Using the spin of an open shell in a 2-RDM bound: 9 electrons in 6 orbitals of CrH₅ with its Cr–H2, Cr–H3, Cr–H4, Cr–H5 and Cr–H6 bonds stretched to 2.80 Å

CrH₅, trigonal bipyramidal at the metal, with its Cr–H2, Cr–H3, Cr–H4, Cr–H5 and Cr–H6 bonds stretched from 1.65 to 2.80 Å. We keep 9 electrons in 6 delocalized ROHF/def2-SVP orbitals of the doublet, named by their main parts, and freeze the other 20. Filled in the mean field: 1 = dz²(Cr), 2 = σ(Cr–H4) + σ(Cr–H5) + σ(Cr–H6), 3 = σ(Cr–H4) − σ(Cr–H5) − σ(Cr–H6), 4 = σ(Cr–H5) − σ(Cr–H6). Half filled: 5 = s(H2) − s(H3). Empty: 6 = s(H2) + s(H3) − s(H4) − s(H5) − s(H6).

H = Σ h_pq E_pq + ½ Σ (pq|rs)(E_pq E_rs − δ_qr E_ps), where E_pq = a_p†a_q + b_p†b_q, and a and b annihilate up and down electrons. Our bounds are for this finite model, defined by these rounded integrals, with h_pq = h_qp, (pq|rs) = (qp|rs) = (rs|pq) and all others zero. All energies are in millihartree.
h11 = −2904, h22 = −1908, h33 = −1800, h44 = −1810, h55 = −1783, h66 = −1728, h12 = −19, h13 = 59, h16 = −71, h23 = 4, h26 = −3, h36 = 6
(11|11) = 789, (11|22) = 236, (11|33) = 216, (11|44) = 214, (11|55) = 198, (11|66) = 192, (22|22) = 219, (22|33) = 186, (22|44) = 176, (22|55) = 243, (22|66) = 203, (33|33) = 283, (33|44) = 193, (33|55) = 143, (33|66) = 232, (44|44) = 302, (44|55) = 143, (44|66) = 222, (55|55) = 328, (55|66) = 201, (66|66) = 242
(12|12) = 4, (13|13) = 6, (14|14) = 1, (15|15) = 2, (16|16) = 4, (23|23) = 43, (24|24) = 33, (25|25) = 119, (26|26) = 53, (34|34) = 70, (36|36) = 103, (46|46) = 92, (56|56) = 75
(11|12) = 15, (11|13) = −42, (11|16) = 45, (11|26) = 4, (11|36) = −7, (22|12) = −2, (22|13) = −2, (22|16) = 1, (22|23) = 4, (22|26) = 26, (22|36) = −8, (33|12) = 9, (33|13) = 10, (33|16) = −3, (33|23) = 42, (33|26) = −49, (33|36) = −63, (44|13) = −7, (44|16) = 6, (44|23) = −48, (44|26) = −38, (44|36) = 78, (55|12) = −9, (55|13) = −3, (55|16) = −3, (55|23) = −2, (55|26) = 77, (55|36) = −2, (66|12) = 1, (66|13) = 3, (66|16) = −3, (66|23) = 6, (66|26) = −16, (66|36) = −7
(12|16) = 1, (12|23) = 4, (12|26) = −6, (12|36) = −5, (13|16) = −4, (13|23) = 9, (13|26) = −4, (13|36) = −11, (14|24) = −1, (14|34) = 1, (14|46) = 1, (15|25) = −12, (15|56) = −9, (16|23) = −4, (16|36) = 6, (23|26) = −6, (23|36) = −64, (24|34) = −47, (24|46) = −52, (25|35) = −2, (25|56) = 94, (26|36) = 6, (34|46) = 79, (35|56) = −2

How cheaply can we narrow the window on the energy E of the lowest doublet, and how much comes from its spin alone? The variational 2-RDM (two-electron reduced density matrix) lower bound, or bootstrap, is a semidefinite program. Its unknowns are the one- and two-body moments (expectation values), and it minimizes ⟨H⟩ under conditions that the true state meets. The moments that it finds, the minimizer, need not be those of any state. They can be taken real, and averaged over spin rotations and the changes of orbitals' signs that leave H unchanged. For an open shell, averaging over rotations makes the program smaller but the bound weaker. We start with the sum rules ⟨N⟩ = 9, ⟨E_pq N⟩ = 9⟨E_pq⟩ and ⟨S²⟩ = ¾, and with ⟨O†O⟩ ≥ 0 for every O that removes two electrons (the P condition), adds two (Q) or moves one (G). Our plan from the start is to take the state with Sz = S in place of the average over rotations. In the first step we compare that with some cheap conditions, and then we set a target for the gap. At each later step we try further conditions, going on to larger ones, up to a limit, if none gains much. We shortlist them by their results, and from that list keep the cheapest that meets the target, or else the cheapest that gains at least two thirds as much as the best.

For orbital 1, say, α1 = a1†a1, β1 = b1†b1, α1′ = 1 − α1, n1 = E11, m1 = 2 − n1, q1 = n1 − 1, S1 is its spin, and s1 projects on single occupation. A configuration lists the number of electrons in each orbital. The upper bound comes from a trial state, here the lowest doublet eigenvector, at −11239.831. Its main configurations, with their weights rounded down, are 221220 59.7%, 221022 10.1%, 222021 9.7%, 220221 9.5%, 221202 5.7%, 211221 4.2%. Numbers are computed in floating point unless they are called proved. Proved bounds are rounded outwards. Unproved energies and gains can be off by 1 in their last digit, as we round them so that they add up. Working uses the printed numbers, an expectation value given without working uses the unrounded moments, and a 0 may be a small number rounded.

Step 1. P, Q and G give −11249.907, which leaves a gap of 10.076. We show a few of the moments, rounded, in units of 10⁻⁴. We mostly pick ones that differ a lot from the trial state's, or that a test below depends on.
moment | meaning | trial state | minimizer
m5 | holes in orbital 5 | 1184 | 5316
n6 | electrons in orbital 6 | 5611 | 4343
q3 | excess electrons in orbital 3 | 71 | 4210
S2·S6 | spin correlation of orbital 2 and orbital 6 | −154 | 67
S3·S5 | spin correlation of orbital 3 and orbital 5 | 0 | 502
S3·S6 | spin correlation of orbital 3 and orbital 6 | 94 | 258
E63² | a pair from orbital 3 to orbital 6 | 10 | −4230
Against the trial state, the minimizer changes the terms of H that move no electrons by −25.57. Among the others, it saves most on moving a pair from orbital 3 to orbital 6 (−43.67), then an electron from orbital 2 to orbital 6 (−21.86).

In this step we search separately for inequalities that involve the total spin, and reserve up to two numbered tests for them, even if other kinds of test promise more. To find the other numbered tests, we scan thousands of simple inequalities and equations at the minimizer, and pick a few that it breaks, favouring short ones with a large estimated gain.

(1) Let T = S3 + S4, the spin of orbitals 3 and 4, and R = S − T. They must couple to spin ½, so T·S = ½(S² + T² − R²) is 0 if T² = 0, and otherwise has these ranges: T² = ¾, −¼ to ¾; T² = 2, −½ to 1. So T² − T·S ≥ 0.
⟨T·R⟩ = ⟨S1·S3 + S2·S3 + S3·S5 + S3·S6 + S1·S4 + S2·S4 + S4·S5 + S4·S6⟩ = 0 + (−211) + 502 + 258 + 0 + (−1) + 0 + (−21) = 527
With T·S = T² + T·R, ⟨T² − T·S⟩ = ⟨−T·R⟩ = −527, which is impossible. The trial state gives 169.

(2) While orbital 6 holds one electron, the other orbitals have spin 0 or 1, to make ½ in all. Then S6·S = ½(S² + S6² − (S − S6)²) is ¾ or −¼. So S6·S ≤ ¾ s6.
⟨S6·S⟩ = ⟨¾ s6 + S1·S6 + S2·S6 + S3·S6 + S4·S6 + S5·S6⟩ = ¾(138) + (−8) + 67 + 258 + (−21) + (−100) = 299.5
⟨¾ s6 − S6·S⟩ = ¾(138) − 299.5 = −196, which is impossible. The trial state gives 65. Mixing in 196/261 ≈ 75% of the trial state would repair it, so alone it can close at most that much of the gap.

(3) The spin of orbital 3 can couple to orbital 6 only while that holds one electron, and S3·S6 is −¾ in a singlet and ¼ in a triplet. So S3·S6 ≤ ¼ s6.
⟨¼ s6 − S3·S6⟩ = ¼(138) − 258 = −223.5, which is impossible. The trial state gives 501.

Erdahl's T1 condition is ⟨O†O + OO†⟩ ≥ 0 for any sum O of products of three annihilators. The three-body terms cancel. T2 is like T1, but for products of a creator followed by two annihilators. Braces limit O to some orbitals. Three sets in braces give the orbitals for each of O's three factors. We can ask that a few orbitals have a positive reduced density matrix, with only the electron numbers and spins that the other orbitals can complete. Its higher moments are new unknowns, shared with any other condition on those orbitals.
A condition's cost is its number of Lagrange multipliers: one for an equation or inequality, and r(r + 1)/2 for each spin block with r rows, which makes 2034 for P, Q and G. Its least eigenvalue is that of its matrix at the current minimizer, in the moments' units, with a row for each distinct product of operators. Its gain is the rise in the bound when we add it and solve again. A density matrix has a row for each allowed state. Higher moments are chosen to make the least eigenvalue as large as possible, even where kept conditions share them.
Instead of averaging over rotations, we can take the member |ψ⟩ of the multiplet with Sz = S. Its up and down moments are then separate unknowns, the sum rules say that N↑ − 5, N↓ − 4 and S₊ = Σ a_p†b_p annihilate it, and each block has one change in Sz instead of one spin.
To search for good orbitals for a type of condition, we estimate the gains of many choices, solve with up to three of the most promising, and list the best. Other candidates may just take the orbitals of a numbered test. In all we solve with 12 conditions, and list 9.
condition | cost | least eigenvalue | gain
(2) alone | 1 | – | 0.310
(2) for every choice of orbitals | 6 | – | 0.453
density matrix of {3,6} | 14 | −155 | 0.865
(1) for every choice of orbitals | 15 | – | 0.824
(3) for every choice of orbitals | 30 | – | 0.176
T2 on {2,3,6}†{3,6}{3,6} | 84 | −422 | 0.256
T1 on {2,5}{3,4,5}{3,4,5,6} | 396 | −224 | 0.183
T1 on {2,3,4,5,6} | 875 | −224 | 0.192
P, Q and G for Sz = S | 5772 | – | 8.552
Taking Sz = S gains most in this table, but we put a low cap on the others' cost. Adding all of T1 instead would gain 0.199 at a cost of 2695. As planned, we take Sz = S from now on, and the gap falls to 1.524. We set a target of 0.3.

Step 2.
moment | meaning | trial state | minimizer
n6 | electrons in orbital 6 | 5611 | 5212
q3 | excess electrons in orbital 3 | 71 | 3061
α3 − β3 | spin density of orbital 3 | 7781 | 4557
α5 − β5 | spin density of orbital 5 | 0 | 2004
E62 | an electron from orbital 2 to orbital 6 | −1622 | −916

(4) This tests the amplitude for moving a pair from orbital 5 to orbital 6 with the T2 operators u = a5†b2b6, v = a6†b5b6 and w = a6†b2b5, writing (u,v) for ⟨u†v + vu†⟩.
(u,u) = ⟨β2α5′β6 + β2′α5β6′⟩ = ⟨β2′ − β2′α5′ − β2′β6 + α5′β6⟩ = 479 − 272 − 408 + 465 = 264
(v,v) = ⟨β5α6′β6 + β5′α6β6′⟩ = ⟨β6 + β5′α6 − β5′β6 − α6β6⟩ = 1702 + 644 − 769 − 1654 = −77, which is already impossible
(w,w) = ⟨β2β5α6′ + β2′β5′α6⟩ = ⟨1 − β2′ − β5′ − α6 + β2′β5′ + β2′α6 + β5′α6⟩ = 10000 − 479 − 2655 − 3510 + 136 + 442 + 644 = 4578
(u,v) = ⟨−a6†b2†b5a5⟩ = 104
(u,w) = ⟨−a6†b6†b5a5⟩ = 1437
(v,w) = ⟨−b6†b2 + b6†b2β5′ + b6†b2α6⟩ = −(−484) + (−500) + (−20) = −36
For O = 6u − 5v − 2w, (O,O) = 36(264) + 25(−77) + 4(4578) − 60(104) − 24(1437) + 20(−36) = −15557, which is impossible. The trial state gives 6202.

(5) In a doublet, the spins of orbitals 2 and 5 are correlated equally along every axis, since 3 S2z S5z − S2·S5 has spin 2, which can't couple ½ to ½.
⟨3 S2z S5z − S2·S5⟩ = ⟨½ α2′α5′ − ½ β2′α5′ − ½ α2′β5′ + a2†b5†b2a5 + ½ β2′β5′⟩ = ½(0) − ½(272) − ½(125) + 71 + ½(136) = −59.5, which is impossible.

(6) X = β5′ + α6 − α2′ − β6 takes integer values, so X(X − 1) ≥ 0.
⟨½X(X − 1)⟩ = ⟨α2′ + β6 − α2′β5′ − α2′α6 + α2′β6 + β5′α6 − β5′β6 − α6β6⟩ = 274 + 1702 − 125 − 274 + 59 + 644 − 769 − 1654 = −143, which is impossible. The trial state gives 55.

T2′ extends T2 by letting each of its two squares add its own single annihilators, on any of the same orbitals, to O. Spin-resolved P, Q and G count only the part of O|ψ⟩ whose spin equals its Sz = M ≥ 0. With O′ = [S₊, O] and O″ = [S₊, O′], its squared norm is ⟨O†O⟩ − ⟨O′†O′⟩/(2M + 2) + ⟨O″†O″⟩/(2(2M + 2)(2M + 3)). The quadrupole sum rules say that all two-body operators of spin 2 have zero expectation in a doublet.
We solve with 13 conditions, and list 9.
condition | cost | least eigenvalue | gain
density matrix of {2,5,6} | 100 | – | 0.815
T2 on {5,6} | 116 | −77 | 0.008
quadrupole sum rules | 120 | – | 0.235
T2′ on {2,6}†{5}{6} | 162 | −108 | 0.019
T2 on {2,6}†{5}{2,6} | 176 | −147 | 0.140
T1 on {2,3,6}{2,3,6}{3,4,6} | 482 | −77 | 0.002
spin-resolved P | 786 | 293 | 0.000
spin-resolved Q | 786 | 0 | 0.000
spin-resolved G | 3294 | −56 | 0.126
We keep the density matrix of {2,5,6}, and the gap falls to 0.709.

Step 3.
moment | meaning | trial state | minimizer
m4 | holes in orbital 4 | 3996 | 3304
q3 | excess electrons in orbital 3 | 71 | 2367
α3 − β3 | spin density of orbital 3 | 7781 | 5478
α5 − β5 | spin density of orbital 5 | 0 | 2265
E63² | a pair from orbital 3 to orbital 6 | 10 | −1675

(7) X = β4′ + α6 − α4′ − β6 takes integer values, so X(X − 1) ≥ 0.
⟨½X(X − 1)⟩ = ⟨α4′ + β6 − α4′β4′ − α4′α6 + β4′α6 + α4′β6 − β4′β6 − α6β6⟩ = 1489 + 1655 − 1453 − 1489 + 1548 + 794 − 1264 − 1612 = −332, which is impossible. The trial state gives 43.

(8) In a doublet, the spins of orbitals 2 and 6 are correlated equally along every axis, since 3 S2z S6z − S2·S6 has spin 2, which can't couple ½ to ½.
⟨3 S2z S6z − S2·S6⟩ = ⟨−½ α2′α6 + ½ β2′α6 + ½ α2′β6 + a2†b6†b2a6 − ½ β2′β6⟩ = −½(369) + ½(356) + ½(66) + 31 − ½(222) = −53.5, which is impossible.

We solve with 16 conditions, and list 11.
condition | cost | least eigenvalue | gain
(7) for every choice of orbitals | 15 | – | 0.049
density matrix of {4,6} | 21 | – | 0.049
density matrix of {3,5,6} | 100 | – | 0.440
T2 on {4,6} | 116 | −107 | 0.004
quadrupole sum rules | 120 | – | 0.649
T2′ on {4}†{4}{3,6} | 162 | −194 | 0.020
T1 on {5}{3,4,6}{2,3,4,6} | 504 | −269 | 0.104
T2 on {4,6}†{3,6}{3,4,6} | 548 | −207 | 0.041
spin-resolved P | 786 | 218 | 0.000
spin-resolved Q | 786 | 0 | 0.000
spin-resolved G | 3294 | −97 | 0.182
The last addition has raised the gain of the quadrupole sum rules from 0.235 to 0.649. We keep the density matrix of {3,5,6}, and the gap falls to 0.269.

That meets the target. All three spin-resolved conditions and the quadrupole sum rules, in place of our additions, would leave 1.138. Leaving out each addition in turn would lose 0.987 and 0.440. For comparison, P, Q and G for Sz = S would leave 1.489 with all of T1 at a cost of 8610, or 0.000 with all of T2′ at a cost of 109632.

For the conditions that we kept, the Lagrange multipliers write H as a constant plus terms with nonnegative expectation values (a sum-of-squares certificate, too long to print). Rounding them and the trial state, checking in exact arithmetic and rounding the result outwards proves −11240.101 ≤ E ≤ −11239.830.
Evaluating the certificate in the trial state shows where the remaining gap is, rounded so as to add up: 0.044 in Q, 0.152 in G, 0.050 in the density matrix of {2,5,6} and 0.023 in the density matrix of {3,5,6}. The other condition has under 0.001.